Three-index conditions on a few orbitals: cyanoborane (H₂BCN) with C–N at 1.7 Å, (6e, 6o)

The model geometry is planar C2v, with these bond lengths in Å: B–C 1.53; C–N 1.16; each B–H 1.20. Angles: B–C–N 180°, H1–B–C 119°. From there C–N is set to 1.7 Å, the pieces moving rigidly. H is the Coulomb Hamiltonian of 6 electrons in the 6 natural orbitals of a ¹A₁ CASSCF/cc-pVDZ solution, with 7 inner orbitals (6 a₁, 1 b₂) kept full. This finite model is defined by its integrals in double precision, and its lower bounds say nothing about the continuum.

Orbitals (C2v labels; main atomic weights):
1 (a₁): σ(C–N); N 2p 51%, C 2p 32%
2 (b₂): in-plane π(C–N); N 2p 59%, C 2p 40%
3 (b₁): π(C–N); N 2p 49%, C 2p 45%
4 (b₁): π*(C–N); N 2p 51%, C 2p 43%
5 (b₂): in-plane π*(C–N); C 2p 56%, N 2p 41%
6 (a₁): σ*(C–N); N 2p 46%, C 2p 24%

The determinant Φ with occupations |222000⟩ lies at −117.8266 hartree. E is H's lowest singlet eigenvalue, in millihartree (mEh) from there, and −E will be called the correlation energy. On which orbitals must T1 and T2′ be imposed to mend the DQG lower bound?

Energy bounds are rounded outwards (lower ones down, upper ones up). The gaps and percentages that follow come from the printed numbers.

⟨H⟩ is linear in the one- and two-electron density matrices (the moments), so its minimum under conditions that every state obeys is a lower bound, here certified in interval arithmetic. The minimizing moments are called the optimum. With annihilators a, occupations n = a†a and their total N, ⟨B†B⟩ ≥ 0 for any linear combination B of monomials aa (D), a†a† (Q) or a†a (G). For aaa (T1) or a†aa (T2), the three-electron terms cancel in ⟨B†B + BB†⟩ ≥ 0. T2′ is ⟨B†B + CC†⟩ ≥ 0, where C is of type a†aa and B adds single annihilators to it. The moments are spin-invariant, and obey the sum rules ⟨X(N − 6)⟩ = ⟨XS_z⟩ = 0 for X = 1 or a†a.

Full CI (55 ¹A₁ functions) gives a state Ψ with the leading weights |222000⟩ 0.721, |220200⟩ 0.077, |202020⟩ 0.057, |211110⟩ 0.054, |112011⟩ 0.020, |121101⟩ 0.019 and occupations 1.907, 1.748, 1.710, 0.291, 0.250, 0.094. Ψ proves E ≤ −251.13 and is numerically exact, so a lower bound's gap to that is its own slack. DQG gives E ≥ −267.19 in 0.03 s, a gap of 16.06 mEh, or 6.4% of the correlation energy.

Restricted to k orbitals, T1 and T2′ are matrices with one row for each operator, or k(2k² − k + 1) spin-adapted rows. The DQG optimum, with (uncertified) occupations 1.901, 1.752, 1.716, 0.292, 0.240, 0.100, violates them by over 10⁻⁵ on 3 of the 15 pairs, 19 of the 20 triples and 15 of the 15 quadruples of orbitals. An eigenvalue is the least value of a condition's mean square over B with coefficients of norm 1. Each line below adds the conditions on one of the most violated sets to DQG, or on all sets of a size at once, as separate matrices.
orbitals | rows | lowest eigenvalue | E ≥ | DQG gap closed
{3,4} | 14 | −0.0023 | −267.13 | 0.4%
{2,5} | 14 | −0.0019 | −267.15 | 0.2%
{2,3,6} | 48 | −0.013 | −266.28 | 5.7%
{1,4,5} | 48 | −0.012 | −266.50 | 4.3%
{3,5,6} | 48 | −0.0052 | −267.12 | 0.4%
{2,3,4,5} | 116 | −0.036 | −265.91 | 8.0%
{2,3,5,6} | 116 | −0.014 | −265.94 | 7.8%
{1,2,3,6} | 116 | −0.014 | −264.24 | 18%
{2,3,4,6} | 116 | −0.013 | −266.01 | 7.3%
all pairs | 210 | – | −267.12 | 0.4%
all triples | 960 | – | −264.27 | 18%
all quadruples | 1740 | – | −260.20 | 44%

Now grow the best of those quadruples, 1 [σ(C–N)], 2 [in-plane π(C–N)], 3 [π(C–N)] and 6 [σ*(C–N)], by adding each time the orbital that exposes the lowest eigenvalue. The DQG optimum violates T1 on the set. Take B₁ = a₆↑a₂↓a₂↑ and B₂ = a₆↑a₁↓a₁↑ (braces are anticommutators).
rounded mean of | Ψ | DQG
{B₁†, B₁} = n₂↑n₂↓n₆↑ + (1−n₂↑)(1−n₂↓)(1−n₆↑) = 1 − n₂↑ − n₂↓ − n₆↑ + n₂↑n₂↓ + n₂↑n₆↑ + n₂↓n₆↑ | 0.100 | 0.100
{B₂†, B₂} = n₁↑n₁↓n₆↑ + (1−n₁↑)(1−n₁↓)(1−n₆↑) | 0.002 | 0.000
{B₁†, B₂} = [n₆↑ + (1−n₆↑)]a†₂↑a†₂↓a₁↓a₁↑ = a†₂↑a†₂↓a₁↓a₁↑ | 0.009 | 0.019
In the last column B₂ has a mean square of about zero, which by Cauchy–Schwarz leaves no room for such a cross term. For B = B₁ − 4B₂, ⟨B†B + BB†⟩ = 0.100 + 16×0.000 − 8×0.019 = −0.052, against 0.060 in Ψ.
The DQG optimum violates T2′ on the set. Take B₁ = a†₂↓a₂↑a₁↑, B₂ = a†₃↓a₃↑a₁↑ and B₃ = a†₆↓a₆↑a₁↑.
rounded mean of | Ψ | DQG
{B₁†, B₁} = n₁↑n₂↑(1−n₂↓) + (1−n₁↑)(1−n₂↑)n₂↓ = n₂↓ + n₁↑n₂↑ − n₁↑n₂↓ − n₂↑n₂↓ | 0.030 | 0.034
{B₂†, B₂} = n₁↑n₃↑(1−n₃↓) + (1−n₁↑)(1−n₃↑)n₃↓ | 0.030 | 0.028
{B₃†, B₃} = n₁↑n₆↑(1−n₆↓) + (1−n₁↑)(1−n₆↑)n₆↓ | 0.016 | 0.006
{B₁†, B₂} = [n₁↑ + (1−n₁↑)]a†₂↑a†₃↓a₃↑a₂↓ = a†₂↑a†₃↓a₃↑a₂↓ | −0.028 | −0.031
{B₁†, B₃} = [n₁↑ + (1−n₁↑)]a†₂↑a†₆↓a₆↑a₂↓ = a†₂↑a†₆↓a₆↑a₂↓ | 0.003 | 0.007
{B₂†, B₃} = [n₁↑ + (1−n₁↑)]a†₃↑a†₆↓a₆↑a₃↓ = a†₃↑a†₆↓a₆↑a₃↓ | 0.003 | 0.007
For B = B₁ + B₂ − B₃, the last column gives ⟨B†B + BB†⟩ = 0.034 + 0.028 + 0.006 − 2×0.031 − 2×0.007 − 2×0.007 = −0.022, against 0.008 in Ψ. With 116 rows on {1,2,3,6} (0.07 s), E ≥ −264.24: 18% of the DQG gap is closed.

Adding orbital 4 or 5 would expose an eigenvalue of −0.015 or −0.017, so 5 [in-plane π*(C–N)] is next. The previous optimum violates T1 on the enlarged set. Take B₁ = a₅↑a₃↓a₃↑ and B₂ = a₅↑a₂↓a₂↑.
rounded mean of | Ψ | optimum
{B₁†, B₁} = n₃↑n₃↓n₅↑ + (1−n₃↑)(1−n₃↓)(1−n₅↑) = 1 − n₃↑ − n₃↓ − n₅↑ + n₃↑n₃↓ + n₃↑n₅↑ + n₃↓n₅↑ | 0.154 | 0.159
{B₂†, B₂} = n₂↑n₂↓n₅↑ + (1−n₂↑)(1−n₂↓)(1−n₅↑) | 0.003 | −0.001
{B₁†, B₂} = [n₅↑ + (1−n₅↑)]a†₃↑a†₃↓a₂↓a₂↑ = a†₃↑a†₃↓a₂↓a₂↑ | 0.015 | 0.026
The last column's −0.001 for B₂ is already impossible, and the cross term makes it worse. For B = B₁ − 4B₂, ⟨B†B + BB†⟩ = 0.159 − 16×0.001 − 8×0.026 = −0.065, against 0.082 in Ψ.
The previous optimum violates T2′ on the enlarged set. Take B₁ = a†₅↓a₅↑a₂↑ and B₂ = a†₃↓a₃↑a₂↑.
rounded mean of | Ψ | optimum
{B₁†, B₁} = n₂↑n₅↑(1−n₅↓) + (1−n₂↑)(1−n₅↑)n₅↓ = n₅↓ + n₂↑n₅↑ − n₂↑n₅↓ − n₅↑n₅↓ | 0.0345 | 0.0152
{B₂†, B₂} = n₂↑n₃↑(1−n₃↓) + (1−n₂↑)(1−n₃↑)n₃↓ | 0.0120 | 0.0078
{B₁†, B₂} = [n₂↑ + (1−n₂↑)]a†₃↓a†₅↑a₅↓a₃↑ = a†₃↓a†₅↑a₅↓a₃↑ | 0.0019 | 0.0139
In the last column the cross term's size exceeds the Cauchy–Schwarz limit √(0.0152×0.0078) = 0.0109. For B = B₁ − B₂, ⟨B†B + BB†⟩ = 0.0152 + 0.0078 − 2×0.0139 = −0.0048, against 0.0427 in Ψ. With 230 rows on {1,2,3,5,6} (0.1 s), E ≥ −262.35: 30% of the DQG gap is closed.

Orbital 4 [π*(C–N)] comes last. The previous optimum violates T1 on the enlarged set. Take B₁ = a₅↑a₄↑a₃↓ and B₂ = a₅↓a₅↑a₂↑.
rounded mean of | Ψ | optimum
{B₁†, B₁} = n₃↓n₄↑n₅↑ + (1−n₃↓)(1−n₄↑)(1−n₅↑) = 1 − n₃↓ − n₄↑ − n₅↑ + n₃↓n₄↑ + n₃↓n₅↑ + n₄↑n₅↑ | 0.008 | 0.010
{B₂†, B₂} = n₂↑n₅↑n₅↓ + (1−n₂↑)(1−n₅↑)(1−n₅↓) | 0.003 | 0.002
{B₁†, B₂} = −[n₅↑ + (1−n₅↑)]a†₃↓a†₄↑a₅↓a₂↑ = −a†₃↓a†₄↑a₅↓a₂↑ | 0.000 | 0.014
In the last column the cross term's size exceeds the Cauchy–Schwarz limit √(0.010×0.002) = 0.004. For B = B₁ − B₂, ⟨B†B + BB†⟩ = 0.010 + 0.002 − 2×0.014 = −0.016, against 0.011 in Ψ.
The previous optimum violates T2′ on the enlarged set. Take B₁ = a†₃↓a₃↑a₂↑ and B₂ = a†₅↓a₄↑a₃↑.
rounded mean of | Ψ | optimum
{B₁†, B₁} = n₂↑n₃↑(1−n₃↓) + (1−n₂↑)(1−n₃↑)n₃↓ = n₃↓ + n₂↑n₃↑ − n₂↑n₃↓ − n₃↑n₃↓ | 0.012 | 0.011
{B₂†, B₂} = n₃↑n₄↑(1−n₅↓) + (1−n₃↑)(1−n₄↑)n₅↓ | 0.006 | 0.002
{B₁†, B₂} = −[n₃↑ + (1−n₃↑)]a†₂↑a†₅↓a₄↑a₃↓ = −a†₂↑a†₅↓a₄↑a₃↓ | 0.000 | 0.014
In the last column the cross term's size exceeds the Cauchy–Schwarz limit √(0.011×0.002) = 0.005. For B = B₁ − B₂, ⟨B†B + BB†⟩ = 0.011 + 0.002 − 2×0.014 = −0.015, against 0.018 in Ψ. With 402 rows on {1,2,3,4,5,6} (0.2 s), E ≥ −255.12: 75% of the DQG gap is closed, and 3.99 mEh (1.6% of the correlation energy) is left.

Leaving one orbital out loses part of the full gain, from DQG to T1 and T2′ on all orbitals:
orbital | occupation in Ψ | E ≥ | share of the full gain lost
1 [σ(C–N)] | 1.907 | −263.16 | 67%
2 [in-plane π(C–N)] | 1.748 | −262.08 | 58%
3 [π(C–N)] | 1.710 | −262.34 | 60%
4 [π*(C–N)] | 0.291 | −262.35 | 60%
5 [in-plane π*(C–N)] | 0.250 | −262.13 | 58%
6 [σ*(C–N)] | 0.094 | −263.42 | 69%